Sharing the field among bonds: the XYZ model in a field on a graph of six sites and seven bonds

Each site has a spin ½ with Pauli matrices X, Y, Z, and a string is a product of these. Enclose the lowest eigenvalue E₀ of
  (a) H = −18X₁X₂ − 8Y₁Y₂ − 16X₁X₃ − 6Y₁Y₃ + 2Z₁Z₃ − 16X₂X₄ − 6Y₂Y₄ + 2Z₂Z₄ − 9X₃X₅ − 4Y₃Y₅ − 9X₃X₆ − 4Y₃Y₆ − 9X₄X₅ − 4Y₄Y₅ − 9X₄X₆ − 4Y₄Y₆ − 24Z₁ − 24Z₂ − 24Z₃ − 24Z₄ − 12Z₅ − 12Z₆
  (b) H = −4X₁X₂ − Y₁Y₂ − 2X₁X₃ + Z₁Z₃ − 2X₂X₄ − 2Y₂Y₄ + Z₂Z₄ − 4X₃X₅ − 2Y₃Y₅ + Z₃Z₅ − 4X₃X₆ − Y₃Y₆ − 4X₄X₅ − 5X₄X₆ + Z₄Z₆ − 6Z₁ − 8Z₂ − 8Z₃ − 6Z₄ − 8Z₅ − 6Z₆
  (c) H = −2X₁X₂ + Y₁Y₂ − Z₁Z₂ − 5X₁X₃ + Y₁Y₃ − 5X₂X₄ + Y₂Y₄ − 3X₃X₅ − 2Y₃Y₅ − Z₃Z₅ − 3X₃X₆ − 2Y₃Y₆ − Z₃Z₆ − 3X₄X₅ − 2Y₄Y₅ − Z₄Z₅ − 3X₄X₆ − 2Y₄Y₆ − Z₄Z₆ − 3Z₁ − 3Z₂ − 3Z₃ − 3Z₄ − 6Z₅ − 6Z₆

Bounds are rounded outwards (lower ones down, upper ones up). Percentages come from the rounded numbers as printed.

(a) Giving each term its own lowest eigenvalue, E₀ ≥ −246. On one bond, ZZ = q = ±1 is conserved, so YY = −qXX and the second Z is q times the first. That leaves two anticommuting strings, so xXX + yYY + zZZ with fields −b and −b′ has the lowest level qz − √((x − qy)² + (b + qb′)²), listed below for q = 1 and then −1. Each site's field may be divided among its bonds so as to raise the total. Split H into the left sides of
  −18X₁X₂ − 8Y₁Y₂ − 12Z₁ − 12Z₂ ≥ min(−√(10² + 24²), −√(26² + 0²)) = −26
  −16X₁X₃ − 6Y₁Y₃ + 2Z₁Z₃ − 12Z₁ − 12Z₃ ≥ min(2 − √(10² + 24²), −2 − √(22² + 0²)) = −24
  −16X₂X₄ − 6Y₂Y₄ + 2Z₂Z₄ − 12Z₂ − 12Z₄ ≥ −24
  −9X₃X₅ − 4Y₃Y₅ − 6Z₃ − 6Z₅ ≥ min(−√(5² + 12²), −√(13² + 0²)) = −13
  −9X₃X₆ − 4Y₃Y₆ − 6Z₃ − 6Z₆ ≥ −13
  −9X₄X₅ − 4Y₄Y₅ − 6Z₄ − 6Z₅ ≥ −13
  −9X₄X₆ − 4Y₄Y₆ − 6Z₄ − 6Z₆ ≥ −13
So E₀ ≥ −126.

Both values of q tie on every bond, as these fields are tuned to make a product state exact. With ⟨Z⟩ = 2/3 and ⟨X⟩ = √5/3 on every site, ⟨H⟩ = −86·(5/9) + 4·(4/9) − 120·(2/3) = −126. The bounds meet, so E₀ = −126.

(b) Term by term, E₀ ≥ −77. Split H into the left sides of
  −4X₁X₂ − Y₁Y₂ − (5/2)Z₁ − 5Z₂ ≥ min(−√(3² + (15/2)²), −√(5² + (5/2)²)) = −3√29/2
  −2X₁X₃ + Z₁Z₃ − (7/2)Z₁ − (3/2)Z₃ ≥ min(1 − √(2² + 5²), −1 − √(2² + 2²)) = 1 − √29
  −2X₂X₄ − 2Y₂Y₄ + Z₂Z₄ − 3Z₂ − 3Z₄ ≥ min(1 − √(0² + 6²), −1 − √(4² + 0²)) = −5
  −4X₃X₅ − 2Y₃Y₅ + Z₃Z₅ − 4Z₃ − 4Z₅ ≥ min(1 − √(2² + 8²), −1 − √(6² + 0²)) = 1 − 2√17
  −4X₃X₆ − Y₃Y₆ − (5/2)Z₃ − 2Z₆ ≥ min(−√(3² + (9/2)²), −√(5² + (1/2)²)) = −3√13/2
  −4X₄X₅ − Z₄ − 4Z₅ ≥ min(−√(4² + 5²), −√(4² + 3²)) = −√41
  −5X₄X₆ + Z₄Z₆ − 2Z₄ − 4Z₆ ≥ min(1 − √(5² + 6²), −1 − √(5² + 2²)) = 1 − √61
So E₀ ≥ −2 − 3√13/2 − 2√17 − 5√29/2 − √41 − √61 ≥ −43.3309.

For an upper bound, take these blocks side by side (unnormalized, with Z = 1 on ↑):
  6|↑↑⟩ − |↑↓⟩ − |↓↑⟩ + |↓↓⟩ on sites 1 and 2, with ⟨X₁⟩ = ⟨X₂⟩ = −14/39, ⟨Z₁⟩ = ⟨Z₂⟩ = 35/39, ⟨Y₂⟩ = 0, ⟨X₁X₂⟩ = 14/39, ⟨Y₁Y₂⟩ = −10/39
  5|↑↑⟩ − 2|↑↓⟩ − 2|↓↑⟩ + |↓↓⟩ on sites 3 and 5, with ⟨X₃⟩ = ⟨X₅⟩ = −12/17, ⟨Y₃⟩ = 0, ⟨Z₃⟩ = ⟨Z₅⟩ = 12/17, ⟨X₃X₅⟩ = ⟨Z₃Z₅⟩ = 9/17, ⟨Y₃Y₅⟩ = −1/17
  4|↑↑⟩ − 2|↑↓⟩ − 2|↓↑⟩ + |↓↓⟩ on sites 4 and 6, with ⟨X₄⟩ = ⟨X₆⟩ = −4/5, ⟨Y₄⟩ = ⟨Y₆⟩ = 0, ⟨Z₄⟩ = ⟨Z₆⟩ = 3/5, ⟨X₄X₆⟩ = 16/25, ⟨Z₄Z₆⟩ = 9/25
A term's mean is the product of its parts' means in the blocks. This gives ⟨H⟩ = −4·(14/39) + 10/39 − 2·(−14/39)·(−12/17) + (35/39)·(12/17) − 2·(−14/39)·(−4/5) + (35/39)·(3/5) − 4·(9/17) − 2·(−1/17) + 9/17 − 4·(−12/17)·(−4/5) − 4·(−4/5)·(−12/17) − 5·(16/25) + 9/25 − 6·(35/39) − 8·(35/39) − 8·(12/17) − 6·(3/5) − 8·(12/17) − 6·(3/5) ≤ −40.9751.

Hence −43.3309 ≤ E₀ ≤ −40.9751, a gap of 5.7% of the trial energy's depth below the spectrum's mean (at 0). Numerically (uncertified) E₀ ≈ −41.9675, so the lower bound has 58% of the slack.

(c) Term by term, E₀ ≥ −64. Split H into the left sides of
  −2X₁X₂ + Y₁Y₂ − Z₁Z₂ − Z₁ − Z₂ ≥ min(−1 − √(3² + 2²), 1 − √(1² + 0²)) = −1 − √13
  −5X₁X₃ + Y₁Y₃ − 2Z₁ − (3/2)Z₃ ≥ min(−√(6² + (7/2)²), −√(4² + (1/2)²)) = −√193/2
  −5X₂X₄ + Y₂Y₄ − 2Z₂ − 2Z₄ ≥ min(−√(6² + 4²), −√(4² + 0²)) = −2√13
  −3X₃X₅ − 2Y₃Y₅ − Z₃Z₅ − (1/2)Z₃ − 3Z₅ ≥ min(−1 − √(1² + (7/2)²), 1 − √(5² + (5/2)²)) = −1 − √53/2
  −3X₃X₆ − 2Y₃Y₆ − Z₃Z₆ − Z₃ − (5/2)Z₆ ≥ min(−1 − √(1² + (7/2)²), 1 − √(5² + (3/2)²)) = −1 − √53/2
  −3X₄X₅ − 2Y₄Y₅ − Z₄Z₅ − (1/2)Z₄ − 3Z₅ ≥ −1 − √53/2
  −3X₄X₆ − 2Y₄Y₆ − Z₄Z₆ − (1/2)Z₄ − (7/2)Z₆ ≥ min(−1 − √(1² + 4²), 1 − √(5² + 3²)) = −1 − √17
So E₀ ≥ −5 − 3√13 − √17 − 3√53/2 − √193/2 ≥ −37.8062.

For an upper bound, take these blocks side by side:
  3|↑↑⟩ − |↑↓⟩ − |↓↑⟩ + |↓↓⟩ on sites 1 and 3, with ⟨X₁⟩ = ⟨X₃⟩ = −2/3, ⟨Y₁⟩ = ⟨Y₃⟩ = 0, ⟨Z₁⟩ = ⟨Z₃⟩ = ⟨X₁X₃⟩ = 2/3, ⟨Y₁Y₃⟩ = −1/3
  3|↑↑⟩ − |↑↓⟩ − |↓↑⟩ + |↓↓⟩ on sites 2 and 4, with ⟨X₂⟩ = ⟨X₄⟩ = −2/3, ⟨Y₂⟩ = ⟨Y₄⟩ = 0, ⟨Z₂⟩ = ⟨Z₄⟩ = ⟨X₂X₄⟩ = 2/3, ⟨Y₂Y₄⟩ = −1/3
  4|↑⟩ − |↓⟩ on site 5, with ⟨X₅⟩ = −8/17, ⟨Y₅⟩ = 0, ⟨Z₅⟩ = 15/17
  4|↑⟩ − |↓⟩ on site 6, with ⟨X₆⟩ = −8/17, ⟨Y₆⟩ = 0, ⟨Z₆⟩ = 15/17
This gives ⟨H⟩ = −2·(−2/3)·(−2/3) − (2/3)·(2/3) − 5·(2/3) − 1/3 − 5·(2/3) − 1/3 − 3·(−2/3)·(−8/17) − (2/3)·(15/17) − 3·(−2/3)·(−8/17) − (2/3)·(15/17) − 3·(−2/3)·(−8/17) − (2/3)·(15/17) − 3·(−2/3)·(−8/17) − (2/3)·(15/17) − 3·(2/3) − 3·(2/3) − 3·(2/3) − 3·(2/3) − 6·(15/17) − 6·(15/17) = −1702/51 ≤ −33.3725.

Hence −37.8062 ≤ E₀ ≤ −33.3725, a gap of 13% of the trial energy's depth below the spectrum's mean (at 0). Numerically E₀ ≈ −34.4326, so the lower bound has 76% of the slack.